Raising a lower bound with T1 and T2 operators, a few at a time: 6 electrons in 5 orbitals of fulminic acid with its C–N–O angle at 100°

Fulminic acid (CHNO, SMILES C#[N+][O-]), with its C–N–O angle set to 100°. It lies in the xy plane. Bond lengths in Å: C–N 1.15; N–O 1.18. We keep 6 electrons in 5 delocalized RHF/6-31G* orbitals, named by their main parts, and freeze the other 16. Filled in the mean field: 1 = πz(C–N) + pz(O), 2 = sp(N), 3 = πz(C–N) − pz(O). Empty: 4 = p(C), 5 = πz*(C–N–O).

Let a_p and b_p remove an up and a down electron from orbital p, and E_pq = a_p†a_q + b_p†b_q. Then H = Σ h_pq E_pq + ½ Σ (pq|rs) (E_pq E_rs − δ_qr E_ps) is defined by these rounded integrals, with h_pq = h_qp and (pq|rs) = (qp|rs) = (rs|pq). Any others are set to zero. That can drop small repulsion integrals, apart from their mean field, which we add to h. With that and the rounding, this H is only a model of the active space. Energies are in millihartree.
h11 = −2864, h22 = −2996, h33 = −2340, h44 = −2195, h55 = −2434, h13 = 27, h15 = 326, h24 = −49, h35 = 178
(11|11) = 508, (11|22) = 464, (11|33) = 458, (11|44) = 408, (11|55) = 497, (22|22) = 764, (22|33) = 354, (22|44) = 364, (22|55) = 547, (33|33) = 480, (33|44) = 430, (33|55) = 430, (44|44) = 573, (44|55) = 433, (55|55) = 555
(12|12) = 23, (13|13) = 139, (14|14) = 10, (15|15) = 114, (23|23) = 4, (24|24) = 27, (25|25) = 53, (34|34) = 16, (35|35) = 93, (45|45) = 12
(11|13) = −36, (11|15) = −42, (11|24) = 4, (11|35) = −51, (22|13) = 30, (22|15) = −153, (22|24) = 72, (22|35) = −46, (33|13) = −45, (33|15) = 42, (33|24) = −17, (33|35) = −24, (44|13) = 61, (44|15) = 32, (44|24) = −44, (44|35) = 62, (55|13) = 30, (55|15) = −89, (55|24) = 17, (55|35) = −17
(12|23) = 7, (12|25) = −32, (12|34) = −2, (12|45) = −5, (13|15) = −31, (13|24) = −9, (13|35) = 94, (14|23) = −2, (14|25) = −4, (14|34) = 7, (14|45) = 8, (15|24) = −33, (15|35) = 24, (23|25) = −8, (23|34) = −3, (23|45) = −3, (24|35) = −21, (25|34) = −4, (25|45) = 3, (34|45) = 10

E₀ is the lowest energy of this finite-basis H for 6 electrons with total spin 0. ⟨H⟩ is linear in the moments γ_pq = ⟨E_pq⟩ and Γ(pq|rs) = ⟨E_pq E_rs⟩ − δ_qr γ_ps, the spin-free one- and two-electron reduced density matrices (RDMs). As H is real, we can take the state to be real, with γ_pq = γ_qp and Γ(pq|rs) = Γ(rs|pq) = Γ(qp|sr). Minimizing ⟨H⟩ over all values of the moments that meet a chosen set of necessary conditions is a semidefinite program, and gives a lower bound (the variational 2-RDM method, or bootstrap).

Our operators are the excitations E_pq, the triplet excitations M_pq = √6 b_p†a_q, the singlet pairs S_pq = b_q a_p + b_p a_q, the triplet pairs T_pq = √6 a_q a_p, the hole pairs S† and T†, and c_p = √2 a_p and c†. The square roots only clear fractions. Averaging a state over all directions of its spin leaves γ and Γ unchanged, so we always do so, for trial states too. Then γ and Γ determine the averages of our operators' products, through ⟨a_p†a_q⟩ = γ_pq/2, ⟨a_p†b_r†b_s a_q⟩ = [2Γ(pq|rs) + Γ(ps|rq)]/6 and ⟨a_p†a_r†a_s a_q⟩ = [Γ(pq|rs) − Γ(ps|rq)]/6, and the same with a and b exchanged.

The N-representability conditions that we impose are:
- Sum rules, two for the number of electrons and one for the total spin: Σ γ_pp = 6, Σ_r Γ(pq|rr) = 5γ_pq and Σ_r Γ(pr|rq) = −γ_pq.
- The square O†O has ⟨O†O⟩ ≥ 0 for every real combination O of the operators in a chosen basis, so that their moment matrix ⟨A†B⟩ is positive semidefinite. It has a block for each type of operator, and the constant 1 counts as type E. Complete blocks give the P (S, T), Q (S†, T†) and G (E, M) conditions.

For a cubic operator O, the three-body terms cancel in the anticommutator {O†, O} = O†O + OO†, which we take as its square. So ⟨{O†, O}⟩ ≥ 0 is one more condition on the same moments (Erdahl). Cubic operators in the basis get blocks of their own, with entries ⟨{A†, B}⟩. The blocks Ec and Ma hold the products E_pq c_r (spin 1/2) and M_pq a_r (spin 3/2), and if complete they give the T2 condition. Sc and Ta hold S_pq c_r (spin 1/2) and T_pq a_r (spin 3/2), and give T1. Not all are independent, as S_pq c_r + S_qr c_p + S_rp c_q = 0. As in the T2′ condition, block Ec can also take linear operators L′ and L″, through ⟨(O + L′)†(O + L′) + (O + L″)(O + L″)†⟩ ≥ 0.

This H is small enough to diagonalize, so we do that first. To make a trial state, we take the main kets of the exact lowest state, and optimize and round their amplitudes. This trial state, which we don't normalize, gives an upper bound. In its kets, pq creates the singlet pair a_p†b_q† + a_q†b_p†, and pp creates a_p†b_p†.
ψ = 500|11 22 33⟩ − 56|11 22 55⟩ − 42|22 33 55⟩ − 24|11 33 55⟩ − 22|11 24 33⟩ − 21|11 22 44⟩ + 19|15 24 33⟩ + 18|11 24 35⟩ + 17|13 22 55⟩ − 12|11 33 44⟩ − 11|15 22 33⟩ + 8|13 22 44⟩ − 7|11 22 35⟩ + 7|11 24 55⟩ + 7|11 25 34⟩ + 4|11 44 55⟩ + 4|14 25 33⟩ + 3|15 33 44⟩ − 3|22 33 44⟩ + 2|11 35 44⟩ − 2|22 35 44⟩ + 2|22 44 55⟩ − |13 44 55⟩ − |24 33 55⟩
Its energy is U ≈ −9908.288, and its correlation energy, counted from its first ket, is 32. The orbitals hold 1.98, 1.98, 1.96, 0.02 and 0.06 electrons. By the gap we mean U minus the lower bound, and by a gain or loss a rise or fall of the lower bound. We also use E₀ to judge our progress and decide when to stop.

We start with every linear and quadratic operator in the basis. The bound is then −9910.716.

At each step we look for single operators or small groups that would rule out the current minimizer, and shortlist them, mainly by cheap estimates that use ψ. We try each candidate by solving again, and keep the one that raises the bound most per operator. Those that we show or work through are picked afterwards: the winner, and a sample that favours large gains and violations. Choices are made before rounding, and ties or very near ties are broken arbitrarily. Gains, losses and computed bounds follow from the rounded gaps, so a very small gain or loss shows as zero. Moments, matrix entries, weights and other diagnostics are each rounded from unrounded values, so they can disagree in the last digits, or show as zero when small. Numbers are computed in floating point unless they are called proved. Proved bounds are rounded outwards, and the windows between them come from the printed numbers, as do percentages. By the minimizer we mean the optimal moments, taken near their analytic centre if they aren't unique.

In tables, O combines the new operators, and perhaps some already in the basis, so that its square has a negative average at the minimizer.

Steps 1 to 4, showing only what we keep:
step | gap | add | O | ⟨{O†, O}⟩ | in ψ | gain
1 | 2.428 | S22c1, S33c1, S44c3, S55c1, S55c3 | S55c1 − 0.6 S44c3 + 0.5 S55c3 + 0.1 S33c1 + 0.05 S22c1 | −0.049 | 0.012 | 0.506
2 | 1.922 | S44c1 | S55c1 − 0.5 S44c3 + 0.4 S55c3 + 0.3 S44c1 + 0.12 S33c1 + 0.06 S22c1 | −0.0041 | 0.0079 | 0.080
3 | 1.842 | M24a5, M42a5, M51a5, M53a5 | M51a5 + 0.9 M53a5 + 0.2 M42a5 + 0.03 M24a5 | −0.015 | 0.0031 | 0.237
4 | 1.605 | S35c1 | S55c1 − 0.4 S35c1 − 0.3 S44c3 + 0.3 S55c3 + 0.1 S33c1 + 0.05 S22c1 | −0.0033 | 0.0047 | 0.057

The dual solution is a certificate: it writes ⟨H⟩ as the bound plus nonnegative terms, such as weighted squares. A term's slack is its value in ψ, so the slacks add up to the gap and show where the bound, or ψ, falls short. In a tight certificate, an operator's square can therefore have a large weight only if the operator nearly annihilates ψ. A certificate's split into squares isn't unique, so squares that we quote in different places can come from different splits. If a square averages to −v at the minimizer, forcing it up to zero should raise the bound by about kv²/2, where k is its stiffness. A new operator often gains more than that, since it allows other squares too. One extra solve gives the stiffness of every square: 1/k = gᵀ(∇²Φ)⁻¹g, where g is the gradient of that average with respect to the independent moments, and Φ = −μ Σ log det is the interior-point solver's barrier, summed over the blocks and scalar inequalities, at the central path's point with μ = gap/200.

Step 5. The gap is 1.548. We try 58 candidates, and show 6.
Terms with most slack, taking at most one from each block: the square of E15 + 0.48 E35 + 0.45 E44 − 0.69 + … with weight 207 has 0.68; the square of M15 + 0.74 M11 + 0.57 M55 + 0.38 M44 + … with weight 61 has 0.18.
add | lowest eigenvector of the enlarged matrix | eigenvalue −v | eigenvector's square in ψ | k | kv²/2 | gain
M13a5 | 0.7 M51a5 + 0.7 M53a5 + 0.1 M13a5 + 0.09 M42a5 + … | −0.00073 | 0.00074 | 47000 | 0.013 | 0.025
M13a5, M31a5, M33a5, M44a5 | 0.6 M33a5 + 0.5 M31a5 − 0.4 M44a5 + 0.3 M13a5 + … | −0.0059 | 0.0010 | 2200 | 0.038 | 0.064
S11c3 | 0.9 S55c1 − 0.2 S35c1 − 0.2 S44c3 − 0.03 S11c3 + … | −0.0013 | 0.0025 | 16000 | 0.014 | 0.034
S11c3, S11c5, S24c1, S33c5 | 0.8 S55c1 − 0.4 S35c1 + 0.3 S24c1 + 0.2 S11c5 + … | −0.0064 | 0.0045 | 5000 | 0.10 | 0.148
S11c3, S24c1 | 0.8 S55c1 − 0.5 S35c1 + 0.3 S24c1 − 0.2 S55c3 + … | −0.0043 | 0.0036 | 6100 | 0.056 | 0.066
S24c1 | 0.8 S55c1 − 0.5 S35c1 + 0.3 S24c1 − 0.1 S44c1 + … | −0.0023 | 0.0036 | 5000 | 0.013 | 0.028
We keep S11c3, S11c5, S24c1 and S33c5.

Step 6. The gap is 1.400. We try 56 candidates, and show 11.
The minimizer has γ44 = 0.026 (0.018 in ψ) and γ55 = 0.061 (0.057 in ψ). For A = S34c5, B = S14c5 and C = S33c4,
⟨{A†, A}⟩ = 4 − 2γ33 − 2γ44 − 2γ55 + 2Γ(33|44) + Γ(33|55) + 2Γ(34|43) + Γ(44|55) = 0.0021
⟨{A†, B}⟩ = −2γ13 + 2Γ(13|44) + Γ(13|55) + 2Γ(14|43) = −0.0074, ⟨{B†, B}⟩ = 4 − 2γ11 − 2γ44 − 2γ55 + 2Γ(11|44) + Γ(11|55) + 2Γ(14|41) + Γ(44|55) = 0.012
⟨{A†, C}⟩ = 2γ35 − 2Γ(33|35) + 2Γ(34|45) = 0.013, ⟨{B†, C}⟩ = −2Γ(13|53) = 0.018, ⟨{C†, C}⟩ = 8 − 8γ33 − 4γ44 + 4Γ(33|33) + 4Γ(33|44) = 0.15
So O = A + 0.6B − 0.2C has ⟨{O†, O}⟩ = −0.0060, against 0.0038 in ψ.
Adding S14c5, S33c4 and S34c5 would give the enlarged matrix the lowest eigenvalue −0.0045, whose eigenvector's square has stiffness 3500, which suggests a gain of 0.035. They gain 0.042, though none of them helps alone.
Other candidates:
add | eigenvector | −v | in ψ | k | kv²/2 | gain
E14c3, E33c4, E34c3 | 0.9 E34c3 + 0.4 E33c4 + 0.2 E14c3 | −0.00072 | 0.0040 | 3200 | 0.001 | 0.002
M21a4, M33a5, M44a5 | 0.6 M44a5 − 0.5 M33a5 + 0.5 M51a5 + 0.3 M53a5 + … | −0.0020 | 0.0026 | 2100 | 0.004 | 0.022
M31a5, M44a5 | 0.7 M53a5 + 0.7 M51a5 + 0.2 M44a5 − 0.1 M31a5 + … | −0.0015 | 0.0013 | 16000 | 0.018 | 0.048
M41a4 | 0.8 M51a5 + 0.6 M53a5 + 0.1 M41a4 + 0.08 M42a5 + … | −0.00046 | 0.00065 | 180000 | 0.019 | 0.030
M44a5 | 0.8 M51a5 + 0.6 M53a5 + 0.2 M44a5 + 0.1 M42a5 + … | −0.00049 | 0.00094 | 59000 | 0.007 | 0.019
M52a4 | 0.7 M51a5 + 0.5 M53a5 + 0.4 M52a4 + 0.2 M42a5 + … | −0.00024 | 0.0016 | 7100 | <0.001 | 0.002
S22c3 | 0.9 S55c3 − 0.4 S44c3 + 0.3 S35c1 + 0.03 S22c3 + … | −0.0047 | 0.0031 | 2300 | 0.025 | 0.039
S23c4 | 0.5 S35c1 − 0.5 S55c1 − 0.4 S24c1 − 0.3 S23c4 + … | −0.0010 | 0.0078 | 9300 | 0.005 | 0.013
S44c5 | 0.7 S55c1 − 0.4 S35c1 + 0.4 S24c1 − 0.021 S44c5 + … | −0.0015 | 0.0057 | 12000 | 0.014 | 0.036
S45c2 | 0.5 S55c3 + 0.5 S35c1 − 0.4 S45c2 − 0.4 S24c1 + … | −0.0023 | 0.0051 | 4600 | 0.012 | 0.025
We keep S22c3, which takes three electrons from sp(N) and πz(C–N) − pz(O).

Step 7. The gap is 1.361. We try 56 candidates, and show 7.
The minimizer has γ44 = 0.026 (0.018 in ψ) and Γ(34|43) = −0.019 (−0.014 in ψ; coefficient 16 in ⟨H⟩). For A = S34c2, B = S23c4 and C = S14c2,
⟨{A†, A}⟩ = 4 − 2γ22 − 2γ33 − 2γ44 + Γ(22|33) + Γ(22|44) + 2Γ(33|44) + 2Γ(34|43) = 0.0085
⟨{A†, B}⟩ = −2 + γ22 + γ33 + γ44 − Γ(22|33) − Γ(23|32) + Γ(24|42) − Γ(33|44) − Γ(34|43) = 0.0145, ⟨{B†, B}⟩ = 4 − 2γ22 − 2γ33 − 2γ44 + 2Γ(22|33) + Γ(22|44) + 2Γ(23|32) + Γ(33|44) = 0.025
⟨{A†, C}⟩ = −2γ13 + Γ(13|22) + 2Γ(13|44) + 2Γ(14|43) = −0.0101, ⟨{B†, C}⟩ = γ13 − Γ(12|23) − Γ(13|22) − Γ(13|44) − Γ(14|43) = 0.002, ⟨{C†, C}⟩ = 4 − 2γ11 − 2γ22 − 2γ44 + Γ(11|22) + 2Γ(11|44) + 2Γ(14|41) + Γ(22|44) = 0.023
So O = A − 0.5B + 0.4C has ⟨{O†, O}⟩ = −0.0050, against 0.0031 in ψ.
Adding S14c2, S23c4 and S34c2 would give eigenvalue −0.0063 and stiffness 2000, so we expect 0.040. They gain 0.094, and separately they gain 0.002, 0.041 and 0.027.
Other candidates:
add | eigenvector | −v | in ψ | k | kv²/2 | gain
M41a4 | 0.8 M51a5 + 0.6 M53a5 + 0.1 M41a4 + 0.08 M42a5 + … | −0.00047 | 0.00063 | 190000 | 0.021 | 0.029
S12c4, S23c4, S34c2 | 0.8 S34c2 − 0.4 S23c4 − 0.3 S24c1 − 0.3 S12c4 + … | −0.0056 | 0.00055 | 2100 | 0.033 | 0.094
S23c4 | 0.6 S55c3 − 0.4 S23c4 + 0.3 S35c1 − 0.3 S44c3 + … | −0.0028 | 0.0041 | 7500 | 0.029 | 0.041
S23c4, S34c2 | 0.7 S34c2 − 0.5 S23c4 − 0.3 S55c1 + 0.2 S33c5 + … | −0.0044 | 0.0018 | 1900 | 0.018 | 0.074
S34c1, S34c5, S35c4 | 0.8 S34c5 + 0.5 S34c1 − 0.2 S35c4 | −0.0054 | 0.0027 | 1700 | 0.025 | 0.031
S34c2 | 0.7 S34c2 − 0.5 S55c3 + 0.3 S44c3 − 0.3 S35c1 + … | −0.0026 | 0.0033 | 4300 | 0.015 | 0.027
We keep S23c4, which takes three electrons from sp(N), πz(C–N) − pz(O) and p(C). Since S23c4 takes an electron from the nearly empty p(C), and its adjoint puts an electron into the nearly full sp(N), both nearly annihilate ψ, and its square averages to only 0.020 there. The new certificate has S23c4 in the square of S55c1 − 0.85 S55c3 − 0.67 S35c1 + 0.66 S23c4 + 0.35 S44c3 + …, with weight 7.1, and its cross terms with S23c4 supply −6.5 of the coefficient −34 of Γ(24|33) in ⟨H⟩.

Step 8. The gap is 1.320. We try 53 candidates, and show 12.
(a) The minimizer has γ44 = 0.026 (0.018 in ψ) and Γ(34|43) = −0.019 (−0.014 in ψ; coefficient 16 in ⟨H⟩). For A = S23c4, B = S24c3, C = S24c1 and D = S22c3,
⟨{A†, A}⟩ = 4 − 2γ22 − 2γ33 − 2γ44 + 2Γ(22|33) + Γ(22|44) + 2Γ(23|32) + Γ(33|44) = 0.02558
⟨{A†, B}⟩ = −2 + γ22 + γ33 + γ44 − Γ(22|33) − Γ(22|44) − Γ(23|32) − Γ(24|42) + Γ(34|43) = −0.03980, ⟨{B†, B}⟩ = 4 − 2γ22 − 2γ33 − 2γ44 + Γ(22|33) + 2Γ(22|44) + 2Γ(24|42) + Γ(33|44) = 0.0628
⟨{A†, C}⟩ = γ13 − Γ(12|23) − Γ(13|22) + Γ(14|43) = −0.0048, ⟨{B†, C}⟩ = −2γ13 + Γ(13|22) + Γ(13|44) = −0.0036, ⟨{C†, C}⟩ = 4 − 2γ11 − 2γ22 − 2γ44 + Γ(11|22) + Γ(11|44) + 2Γ(22|44) + 2Γ(24|42) = 0.073
⟨{A†, D}⟩ = 2γ24 − 2Γ(22|24) + 2Γ(23|34) = 0.201, ⟨{B†, D}⟩ = −4γ24 + 4Γ(22|24) + 2Γ(24|33) = −0.397, ⟨{C†, D}⟩ = 2Γ(13|42) = 0.00, ⟨{D†, D}⟩ = 8 − 8γ22 − 4γ33 + 4Γ(22|22) + 4Γ(22|33) = 7.72
So O = A + 0.7B + 0.1C + 0.01D has ⟨{O†, O}⟩ = −0.00087, against 0.0018 in ψ.
Adding S24c3 would give eigenvalue −0.0016 and stiffness 11000, so we expect 0.014. It gains 0.033.
(b) The minimizer has γ44 = 0.026 (0.018 in ψ) and Γ(34|43) = −0.019 (−0.014 in ψ; coefficient 16 in ⟨H⟩). For A = S34c2, B = S23c4 and C = S14c2,
⟨{A†, A}⟩ = 4 − 2γ22 − 2γ33 − 2γ44 + Γ(22|33) + Γ(22|44) + 2Γ(33|44) + 2Γ(34|43) = 0.0088
⟨{A†, B}⟩ = −2 + γ22 + γ33 + γ44 − Γ(22|33) − Γ(23|32) + Γ(24|42) − Γ(33|44) − Γ(34|43) = 0.0142, ⟨{B†, B}⟩ = 4 − 2γ22 − 2γ33 − 2γ44 + 2Γ(22|33) + Γ(22|44) + 2Γ(23|32) + Γ(33|44) = 0.026
⟨{A†, C}⟩ = −2γ13 + Γ(13|22) + 2Γ(13|44) + 2Γ(14|43) = −0.0099, ⟨{B†, C}⟩ = γ13 − Γ(12|23) − Γ(13|22) − Γ(13|44) − Γ(14|43) = 0.002, ⟨{C†, C}⟩ = 4 − 2γ11 − 2γ22 − 2γ44 + Γ(11|22) + 2Γ(11|44) + 2Γ(14|41) + Γ(22|44) = 0.022
So O = A − 0.5B + 0.4C has ⟨{O†, O}⟩ = −0.0041, against 0.0031 in ψ.
Adding S14c2 and S34c2 would give eigenvalue −0.0054 and stiffness 2000, so we expect 0.029. They gain 0.053, and separately they gain 0.002 and 0.033.
Gains from other candidates: M13a5 → 0.021; M21a4, M33a5 and M44a5 → 0.026; M31a5 and M33a5 → 0.037; M32a3 and M42a4 → 0.012; M32a3, M42a4 and M52a5 → 0.032; M41a4 → 0.028; S14c5, S33c4 and S34c5 → 0.051; S14c5, S34c1 and S34c5 → 0.057; S34c2 → 0.033; S45c2 → 0.009.
We keep S24c3, which takes three electrons from sp(N), πz(C–N) − pz(O) and p(C). Since S24c3 takes an electron from the nearly empty p(C), and its adjoint puts an electron into the nearly full sp(N), both nearly annihilate ψ, and its square averages to only 0.048 there. The new certificate has S24c3 in the square of S55c1 + 0.74 S23c4 + 0.38 S24c3 − 0.33 S35c1 + …, with weight 28, and its cross terms with S24c3 supply all of the coefficient 16 of Γ(34|43) in ⟨H⟩.

Step 9. The gap is 1.287. We try 52 candidates, and show 6.
Slack in each block or other part of the certificate, leaving out any that rounds to zero: E 0.67, M 0.13, S 0.03, S† 0.16, T† 0.09, Ma 0.04, Sc 0.17.
Gains from some candidates: M13a5 → 0.022; M41a4 → 0.024; S13c4, S14c5 and S34c5 → 0.031; S15c3, S44c5 and S45c2 → 0.032; S22c5, S44c5 and S45c2 → 0.042; S45c2 → 0.007.
A larger group can help where its members can't. So when progress is slow, we may also add many of a block's operators at once, and repeatedly drop those that the certificate needs least. Of the groups along the way that are small enough for one step (never over 14) and keep over 15% of the gain that the pruning starts with, we take the one that gains most per operator. Blocks that are hardly violated or lack fewer than four operators are left out. A dash means that the operators added gain too little to be worth pruning, or that pruning left no such group. In block Ec the pruning starts from only 64 of the missing operators.
block | lowest eigenvalue if complete | missing operators | gain from all | group left by pruning | its gain | per operator
Ec | −0.015 | 135 | 1.224 | – | – | –
Ma | −0.018 | 46 | 0.801 | M11a5, M12a3, M12a5, M13a4, M21a3, M31a4, M31a5, M32a5, M34a5, M41a3, M41a5, M51a2, M51a4, M53a4 | 0.244 | 0.017
Sc | −0.021 | 36 | 0.552 | S11c2, S11c4, S13c4, S15c2, S15c4, S33c2, S33c4, S35c2, S35c4, S44c2, S45c2, S55c2, S55c4 | 0.345 | 0.027
We keep S11c2, S11c4, S13c4, S15c2, S15c4, S33c2, S33c4, S35c2, S35c4, S44c2, S45c2, S55c2 and S55c4.

Step 10. The gap is 0.942. We try 45 candidates, and show 10.
Slack by part: E 0.41, M 0.06, S 0.02, S† 0.07, T† 0.05, Ma 0.04, Sc 0.29.
Terms with most slack: the square of E15 − 0.55 E24 + 0.44 E35 − 0.45 + … with weight 179 has 0.38; the square of S15c4 + 0.94 S13c4 + 0.87 S35c4 + 0.67 S44c2 + … with weight 13 has 0.09.
add | eigenvector | −v | in ψ | k | kv²/2 | gain
M11a3 | 0.7 M53a5 + 0.6 M51a5 − 0.2 M11a3 + 0.1 M42a5 + … | −0.00017 | 0.00051 | 170000 | 0.002 | 0.006
M21a2, M22a3 | 0.8 M51a5 + 0.6 M53a5 − 0.09 M21a2 + 0.09 M42a5 + … | −0.00030 | 0.00066 | 270000 | 0.012 | 0.014
M31a3 | 0.7 M53a5 + 0.7 M51a5 − 0.2 M31a3 + 0.1 M42a5 + … | −0.00023 | 0.00065 | 190000 | 0.005 | 0.010
M41a4 | 0.8 M51a5 + 0.6 M53a5 + 0.09 M41a4 + 0.09 M42a5 + … | −0.00030 | 0.00059 | 370000 | 0.017 | 0.018
M52a4 | 0.8 M51a5 + 0.6 M53a5 − 0.1 M52a4 + 0.08 M42a5 + … | −0.000076 | 0.00063 | 210000 | 0.001 | 0.002
S12c3 | 0.8 S15c4 + 0.3 S55c2 + 0.3 S44c2 − 0.021 S12c3 + … | −0.0011 | 0.0013 | 50000 | 0.030 | 0.036
S13c2 | 0.5 S13c4 + 0.5 S15c4 + 0.5 S55c2 + 0.05 S13c2 + … | −0.0028 | 0.00067 | 34000 | 0.13 | 0.123
S14c5 | 0.6 S15c4 + 0.6 S55c2 + 0.2 S44c2 − 0.2 S14c5 + … | −0.00024 | 0.0021 | 64000 | 0.002 | 0.005
S22c4 | 0.6 S35c4 − 0.5 S33c4 + 0.3 S44c2 + 0.3 S22c4 + … | −0.00072 | 0.0018 | 3200 | 0.001 | 0.002
S23c1 | 0.6 S13c4 + 0.6 S35c4 + 0.3 S35c2 − 0.009 S23c1 + … | −0.00012 | 0.0018 | 120000 | 0.001 | 0.003
We keep S13c2, which takes three electrons from πz(C–N) + pz(O), sp(N) and πz(C–N) − pz(O).

Step 11. The gap is 0.819. We try 46 candidates, and show 5.
Gains from some candidates: M11a5, M13a5 and M31a3 → 0.073; M13a5 → 0.028; M52a4 → 0.005; S15c3 → 0.013; S25c4 → 0.008.
We again add many operators at once and prune them. In block Ec the pruning starts from only 64 of the missing operators.
block | lowest eigenvalue if complete | missing operators | gain from all | group left by pruning | its gain | per operator
Ec | −0.0069 | 135 | 0.756 | – | – | –
Ma | −0.0051 | 46 | 0.354 | – | – | –
Sc | −0.0037 | 22 | 0.084 | S14c3, S25c3 | 0.020 | 0.010
We keep M13a5, which takes two electrons from πz(C–N) − pz(O) and πz*(C–N–O) and puts one into πz(C–N) + pz(O).

Step 12. The gap is 0.791. We try 61 candidates, and show 10.
add | eigenvector | −v | in ψ | k | kv²/2 | gain
M11a5 | 0.7 M51a5 + 0.6 M53a5 + 0.3 M11a5 + 0.1 M13a5 + … | −0.00067 | 0.00093 | 57000 | 0.013 | 0.023
M11a5, M31a3, M31a5 | 0.6 M53a5 + 0.5 M11a5 + 0.5 M51a5 − 0.2 M31a3 + … | −0.0015 | 0.00073 | 36000 | 0.041 | 0.066
M31a3 | 0.7 M53a5 + 0.6 M51a5 − 0.2 M31a3 + 0.1 M42a5 + … | −0.00041 | 0.00050 | 150000 | 0.013 | 0.020
M41a4 | 0.8 M51a5 + 0.6 M53a5 + 0.09 M42a5 + 0.09 M41a4 + … | −0.00028 | 0.00047 | 460000 | 0.018 | 0.017
M51a3 | 0.8 M51a5 + 0.6 M53a5 + 0.1 M13a5 + 0.009 M51a3 + … | −0.00013 | 0.00064 | 230000 | 0.002 | 0.004
S14c3, S45c3 | 0.5 S14c3 + 0.4 S15c4 + 0.3 S45c3 + 0.3 S55c2 + … | −0.0011 | 0.0019 | 6900 | 0.004 | 0.013
S15c3 | 0.8 S55c1 + 0.3 S55c3 − 0.3 S35c1 − 0.2 S15c3 + … | −0.00059 | 0.0012 | 31000 | 0.005 | 0.010
S22c4 | 0.5 S44c2 − 0.4 S33c4 + 0.4 S15c2 + 0.3 S22c4 + … | −0.00080 | 0.0033 | 3100 | 0.001 | 0.003
S24c5 | 0.5 S55c3 + 0.4 S55c1 − 0.4 S45c2 − 0.4 S24c5 + … | −0.00066 | 0.0010 | 13000 | 0.003 | 0.006
S25c4 | 0.6 S25c4 + 0.4 S55c3 + 0.4 S55c1 + 0.3 S24c3 + … | −0.00089 | 0.0010 | 6900 | 0.003 | 0.006
We keep M11a5, which takes two electrons from πz(C–N) + pz(O) and πz*(C–N–O) and puts one into πz(C–N) + pz(O). The new certificate has M11a5 in the square of M51a5 + 0.82 M53a5 + 0.23 M11a5 + 0.14 M42a5 + …, with weight 36, and its cross terms with M11a5 supply −50 of the coefficient −84 of Γ(11|15) in ⟨H⟩.

Step 13. The gap is 0.768. We try 46 candidates, and show 9.
add | eigenvector | −v | in ψ | k | kv²/2 | gain
M31a3 | 0.7 M53a5 + 0.6 M51a5 − 0.3 M31a3 + 0.2 M11a5 + … | −0.00044 | 0.00058 | 150000 | 0.015 | 0.022
M31a5 | 0.6 M11a5 + 0.5 M51a5 + 0.5 M53a5 − 0.3 M31a5 + … | −0.00066 | 0.00055 | 41000 | 0.009 | 0.016
M51a3 | 0.7 M11a5 + 0.6 M51a5 + 0.5 M53a5 − 0.04 M51a3 + … | −0.00051 | 0.00052 | 59000 | 0.008 | 0.011
S12c3 | 0.7 S55c2 + 0.7 S15c4 + 0.1 S44c2 − 0.012 S12c3 + … | −0.00029 | 0.0014 | 100000 | 0.004 | 0.010
S12c4 | 0.6 S55c3 − 0.6 S23c4 − 0.3 S44c3 − 0.1 S12c4 + … | −0.00012 | 0.0020 | 17000 | <0.001 | 0.001
S22c4 | 0.6 S44c2 − 0.4 S33c4 + 0.3 S15c2 + 0.3 S22c4 + … | −0.00085 | 0.0028 | 2900 | 0.001 | 0.003
S25c3 | 0.6 S13c4 + 0.4 S35c4 + 0.4 S44c2 − 0.07 S25c3 + … | −0.00010 | 0.0012 | 100000 | 0.001 | 0.002
S25c4 | 0.6 S25c4 + 0.5 S55c3 + 0.4 S55c1 + 0.3 S24c3 + … | −0.00067 | 0.00091 | 6100 | 0.001 | 0.003
S45c1 | 0.7 S55c2 + 0.6 S15c4 − 0.2 S35c2 + 0.2 S45c1 + … | −0.00018 | 0.0016 | 130000 | 0.002 | 0.005
We keep M31a3, which takes two electrons from πz(C–N) + pz(O) and πz(C–N) − pz(O) and puts one into πz(C–N) − pz(O). The new certificate has M31a3 in the square of M53a5 + 0.95 M51a5 − 0.29 M31a3 + 0.24 M11a5 + …, with weight 33, and its cross terms with M31a3 supply 36 of the coefficient 93 of Γ(35|53) in ⟨H⟩.

Step 14. The gap is 0.746. We try 42 candidates, and show 8.
add | eigenvector | −v | in ψ | k | kv²/2 | gain
M11a3 | 0.6 M51a5 + 0.4 M11a3 + 0.4 M53a5 − 0.4 M31a3 + … | −0.00015 | 0.00044 | 30000 | <0.001 | 0.002
M31a5 | 0.6 M11a5 + 0.6 M53a5 + 0.4 M51a5 − 0.3 M31a5 + … | −0.00078 | 0.00051 | 39000 | 0.012 | 0.021
M33a5 | 0.7 M53a5 + 0.6 M51a5 + 0.3 M11a5 + 0.2 M33a5 + … | −0.00030 | 0.00048 | 55000 | 0.002 | 0.008
S12c3 | 0.7 S55c2 + 0.7 S15c4 − 0.2 S35c2 − 0.012 S12c3 + … | −0.00030 | 0.0014 | 96000 | 0.004 | 0.011
S22c4 | 0.6 S44c2 − 0.4 S33c4 + 0.3 S15c2 + 0.3 S22c4 + … | −0.0011 | 0.0026 | 2600 | 0.002 | 0.004
S25c4 | 0.6 S25c4 + 0.5 S55c3 + 0.4 S55c1 + 0.3 S24c3 + … | −0.00084 | 0.0010 | 6000 | 0.002 | 0.005
S45c1 | 0.7 S55c2 + 0.6 S15c4 − 0.2 S13c4 + 0.2 S45c1 + … | −0.00021 | 0.0016 | 92000 | 0.002 | 0.005
S45c3 | 0.6 S15c4 + 0.4 S13c4 + 0.4 S44c2 − 0.2 S45c3 + … | −0.00014 | 0.00049 | 85000 | 0.001 | 0.003
We keep M31a5, which takes two electrons from πz(C–N) + pz(O) and πz*(C–N–O) and puts one into πz(C–N) − pz(O).

Step 15. The gap is 0.725. We try 54 candidates, and show 11.
The minimizer has γ24 = −0.094 (−0.088 in ψ; coefficient −98 in ⟨H⟩) and Γ(22|44) = 0.027 (0.022 in ψ). For A = M22a4, B = M54a5 and C = M42a4,
⟨{A†, A}⟩ = 3γ22 − 3Γ(22|22) − Γ(22|44) − 2Γ(24|42) = 0.00385
⟨{A†, B}⟩ = Γ(22|55) + 2Γ(25|52) = −0.00845, ⟨{B†, B}⟩ = 3γ55 − Γ(44|55) − 2Γ(45|54) − 3Γ(55|55) = 0.0183
⟨{A†, C}⟩ = 3γ24 − 3Γ(22|24) − 3Γ(24|44) = −0.0006, ⟨{B†, C}⟩ = Γ(24|55) + 2Γ(25|54) = −0.0034, ⟨{C†, C}⟩ = 3γ44 − Γ(22|44) − 2Γ(24|42) − 3Γ(44|44) = 0.007
So O = A + 0.5B + 0.3C has ⟨{O†, O}⟩ = −0.00078, against 0.0012 in ψ.
Adding M22a4, M42a4 and M54a5 would give eigenvalue −0.00055 and stiffness 5000, so we expect 0.001. They gain 0.001.
Other candidates:
add | eigenvector | −v | in ψ | k | kv²/2 | gain
M21a2, M22a3, M44a5 | 0.7 M53a5 + 0.6 M51a5 + 0.3 M11a5 − 0.2 M44a5 + … | −0.00069 | 0.00047 | 30000 | 0.007 | 0.024
M33a5 | 0.6 M53a5 + 0.6 M51a5 + 0.4 M11a5 + 0.2 M33a5 + … | −0.00037 | 0.00039 | 62000 | 0.004 | 0.012
M41a4 | 0.7 M53a5 + 0.7 M51a5 + 0.3 M11a5 + 0.07 M41a4 + … | −0.00014 | 0.00042 | 720000 | 0.007 | 0.010
M52a4 | 0.7 M53a5 + 0.6 M51a5 + 0.3 M11a5 − 0.2 M52a4 + … | −0.00025 | 0.00030 | 68000 | 0.002 | 0.007
S12c3 | 0.7 S15c4 + 0.6 S55c2 + 0.2 S44c2 − 0.013 S12c3 + … | −0.00029 | 0.0014 | 68000 | 0.003 | 0.010
S13c5 | 0.7 S55c1 + 0.4 S55c3 − 0.3 S44c3 + 0.3 S13c5 + … | −0.00062 | 0.0013 | 25000 | 0.005 | 0.010
S15c3 | 0.7 S55c1 + 0.4 S55c3 − 0.4 S35c1 − 0.2 S15c3 + … | −0.00054 | 0.0012 | 35000 | 0.005 | 0.010
S22c4 | 0.6 S44c2 − 0.4 S33c4 + 0.4 S15c4 + 0.3 S22c4 + … | −0.00086 | 0.0025 | 2600 | 0.001 | 0.002
S23c1 | 0.7 S15c4 + 0.6 S55c2 + 0.2 S44c2 + 0.013 S23c1 + … | −0.00029 | 0.0014 | 68000 | 0.003 | 0.010
S34c1 | 0.7 S15c4 + 0.4 S55c2 − 0.3 S13c4 − 0.2 S34c1 + … | −0.00047 | 0.0015 | 19000 | 0.002 | 0.006
We keep M33a5, which takes two electrons from πz(C–N) − pz(O) and πz*(C–N–O) and puts one into πz(C–N) − pz(O).

Step 16. The gap is 0.713. We try 44 candidates.
As a check, we then solve for each operator not yet in block Sc, with these gains: S12c3 → 0.012; S12c4 → 0.000; S12c5 → 0.004; S13c5 → 0.006; S14c2 → 0.000; S14c3 → 0.007; S14c5 → 0.009; S15c3 → 0.006; S22c4 → 0.003; S22c5 → 0.003; S23c1 → 0.012; S23c5 → 0.004; S24c5 → 0.003; S25c1 → 0.004; S25c3 → 0.004; S25c4 → 0.003; S34c1 → 0.007; S34c2 → 0.000; S34c5 → 0.002; S44c5 → 0.002; S45c1 → 0.009; S45c3 → 0.002.
The best of these is also the best of our candidates. We keep S12c3, which takes three electrons from πz(C–N) + pz(O), sp(N) and πz(C–N) − pz(O).

At steps 1, 2 and 5 we also tried adding many operators at once and pruning them, but got no better small group. With 38 operators added, the bound is −9908.989 and the gap is 0.701. We stop here, after trying two more steps and undoing them, because they gain little per operator. The first one's best candidate, M11a3, would gain only 0.009. Adding many operators at once and pruning them gives no better small group.

To judge what completing one block would gain, we can add up kv²/2 over the negative eigenvectors that it would have at the last minimizer:
block | lowest eigenvalue | Σ kv²/2 | gain
Ec | −0.0063 | 0.77 | 0.638
Ma | −0.0044 | 0.13 | 0.237
Sc | −0.0019 | 0.022 | 0.048
Ta | 0 | 0 | 0.000
Completing every cubic block would leave a gap of 0.059.

To see which of the first 15 choices still matter, we take each out of the final basis in turn:
operators | gain when added | loss if removed now
S22c1, S33c1, S44c3, S55c1, S55c3 | 0.506 | 0.477
S44c1 | 0.080 | 0.005
M24a5, M42a5, M51a5, M53a5 | 0.237 | 0.354
S35c1 | 0.057 | 0.016
S11c3, S11c5, S24c1, S33c5 | 0.148 | 0.037
S22c3 | 0.039 | 0.105
S23c4 | 0.041 | 0.003
S24c3 | 0.033 | 0.007
S11c2, S11c4, S13c4, S15c2, S15c4, S33c2, S33c4, S35c2, S35c4, S44c2, S45c2, S55c2, S55c4 | 0.345 | 0.521
S13c2 | 0.123 | 0.124
M13a5 | 0.028 | 0.001
M11a5 | 0.023 | 0.056
M31a3 | 0.022 | 0.031
M31a5 | 0.021 | 0.025
M33a5 | 0.012 | 0.014

The sum-of-squares certificate for the conditions that we chose, rounded to rational numbers and verified in exact arithmetic, proves E₀ ≥ −9908.990. These are some of its main squares:
weight | operator | slack
195 | E15 − 0.53 E24 + 0.33 E35 − 0.51 + … | 0.33
37 | M53a5 + 0.89 M51a5 + 0.62 M11a5 − 0.27 M31a3 + … | 0.03
35 | S55c2 + 0.84 S15c4 + 0.36 S13c4 + 0.3 S35c4 + … | 0.09
22 | S55c1 + 0.51 S55c3 − 0.4 S44c3 + 0.19 S45c2 + … | 0.04
11 | S13c4 + 0.89 S35c4 + 0.56 S44c2 + 0.4 S35c2 + … | 0.01
4.4 | S55c3 − 0.49 S44c3 − 0.25 S23c4 + 0.15 S24c3 + … | 0.01

With the trial state, we have proved −9908.990 ≤ E₀ ≤ −9908.288, a window of 0.702, or 2.2% of ψ's correlation energy. Our earlier diagonalization gave E₀ ≈ −9908.325, so the lower bound is off by 0.665 and the upper by 0.037.